Sums of squares for the J₁–J₂ Heisenberg chain

Each site n ∈ ℤ has a spin ½, with Pauli matrices Xₙ, Yₙ, Zₙ, and

H = Σₙ [XₙXₙ₊₁ + YₙYₙ₊₁ + ZₙZₙ₊₁ + XₙXₙ₊₂ + YₙYₙ₊₂ + ZₙZₙ₊₂].

Bound the ground-state energy per site, e, by writing H as a constant plus squares.

Bounds are rounded outwards (lower ones down, upper ones up), but values after ≈ are rounded to the nearest. Gaps come from the printed numbers.

Term by term, e ≥ −6. Anticommuting terms do better: (X₁X₂ + Y₁Y₃ + Z₂Z₃)² = 3 and (X₁X₃ + Y₂Y₃ + Z₃Z₅)² = 3, so e ≥ −√3 − √3 ≥ −3.465.

A square A†A has a nonnegative mean, and a Pauli string's lies in [−1, 1]. Write ≃ for equality once summed over translates.
A = 10 + 3Y₂Y₃ + 3Z₂Z₃ + 3X₃X₄ + 4Y₁Y₃ + 4Z₁Z₃ + 6X₃X₅ has A†A = 195 + 24Y₁Y₂ + 24Z₁Z₂ − 18X₂X₃ + 60Y₂Y₃ + 60Z₂Z₃ + 60X₃X₄ + 36X₄X₅ − 32X₁X₃ + 80Y₁Y₃ + 80Z₁Z₃ + 120X₃X₅ ≃ 195 + 78X₁X₂ + 84Y₁Y₂ + 84Z₁Z₂ + 88X₁X₃ + 80Y₁Y₃ + 80Z₁Z₃.
The summand of H is then ≃ (1/84) A†A − 65/28 + (1/14) X₁X₂ − (1/21) X₁X₃ + (1/21) Y₁Y₃ + (1/21) Z₁Z₃, so e ≥ −65/28 − 1/14 − 1/21 − 1/21 − 1/21 = −71/28 ≈ −2.5357.

A better choice:
B = 12 + 4Y₂Y₃ + 3Z₂Z₃ + 4X₃X₄ + 2Y₃Y₄ + 4Y₁Y₃ + 6Z₁Z₃ + 7X₃X₅ has B†B = 290 + 32Y₁Y₂ + 36Z₁Z₂ − 24X₂X₃ + 96Y₂Y₃ + 72Z₂Z₃ + 96X₃X₄ + 48Y₃Y₄ − 16Z₃Z₄ + 56X₄X₅ − 48X₁X₃ + 96Y₁Y₃ + 144Z₁Z₃ + 16Y₂Y₄ + 168X₃X₅ + 16Y₁Y₄ ≃ 290 + 128X₁X₂ + 176Y₁Y₂ + 92Z₁Z₂ + 120X₁X₃ + 112Y₁Y₃ + 144Z₁Z₃ + 16Y₁Y₄.
C = 4 + 2Z₂Z₃ + X₃X₄ − Y₃Y₄ + 2Z₃Z₄ + 3Y₁Y₃ + 2X₃X₅ has C†C = 39 + 16Z₂Z₃ + 12X₃X₄ − 12Y₃Y₄ + 18Z₃Z₄ + 4X₄X₅ + 24Y₁Y₃ + 8Z₂Z₄ + 16X₃X₅ − 6Y₁Y₄ ≃ 39 + 16X₁X₂ − 12Y₁Y₂ + 34Z₁Z₂ + 16X₁X₃ + 24Y₁Y₃ + 8Z₁Z₃ − 6Y₁Y₄.
The summand of H is then ≃ 0.00625 B†B + 0.0125 C†C − 2.3 + 0.05 Y₁Y₂ + 0.05 X₁X₃ − 0.025 Y₁Y₄, so e ≥ −2.3 − 0.05 − 0.05 − 0.025 = −2.425.

Matrix-product states of bond dimension χ give e ≤ −1.603 (χ = 2), −1.873 (χ = 4), −1.936 (χ = 8), −1.943 (χ = 16) and −1.944 (χ = 32). From its unrounded means, the best has ⟨B†B⟩ = 45 and ⟨C†C⟩ = 8.8. With their weights these contribute 0.281 + 0.110 = 0.391 to its excess of about 0.481 over −2.425, and the leftover strings the rest. The best product state found has −1.125, which puts the correlation energy at about 0.819. Gaps to −1.944 below are fractions of that.

A semidefinite program finds the best squares built from all strings, of limited length, in a window of sites, with leftover terms of H bounded by their size:

most factors | most sites spanned | window | strings | e ≥ | gap | time
1 | 1 | 4 | 13 | −3.37501 | 175% | 0.02 s
1 | 1 | 12 | 37 | −3.37501 | 175% | 0.02 s
2 | 2 | 4 | 40 | −3.00001 | 129% | 0.03 s
2 | 2 | 10 | 112 | −3.00001 | 129% | 0.07 s
2 | 3 | 6 | 100 | −2.224 | 34% | 0.06 s
3 | 3 | 4 | 112 | −3.00001 | 129% | 0.05 s
3 | 3 | 6 | 208 | −2.156 | 26% | 0.2 s
2 | 3 | 10 | 184 | −2.149 | 25% | 0.3 s
3 | 3 | 8 | 304 | −2.100 | 19% | 1 s
3 | 3 | 12 | 496 | −2.074 | 16% | 6 s
3 | 4 | 6 | 397 | −2.132 | 23% | 0.8 s
4 | 4 | 6 | 640 | −2.132 | 23% | 3 s

So −2.074 ≤ e ≤ −1.944. The lower bound comes from the row (3, 3, 12), by a separate certificate that is not printed.

uncertified mean | best row's optimum | trial state
XₙXₙ₊₁ | −0.152 | −0.172
YₙYₙ₊₁ | −0.152 | −0.172
ZₙZₙ₊₁ | −0.152 | −0.172
XₙXₙ₊₂ | −0.540 | −0.477
YₙYₙ₊₂ | −0.540 | −0.477
ZₙZₙ₊₂ | −0.540 | −0.477
YₙYₙ₊₃ | 0.220 | 0.134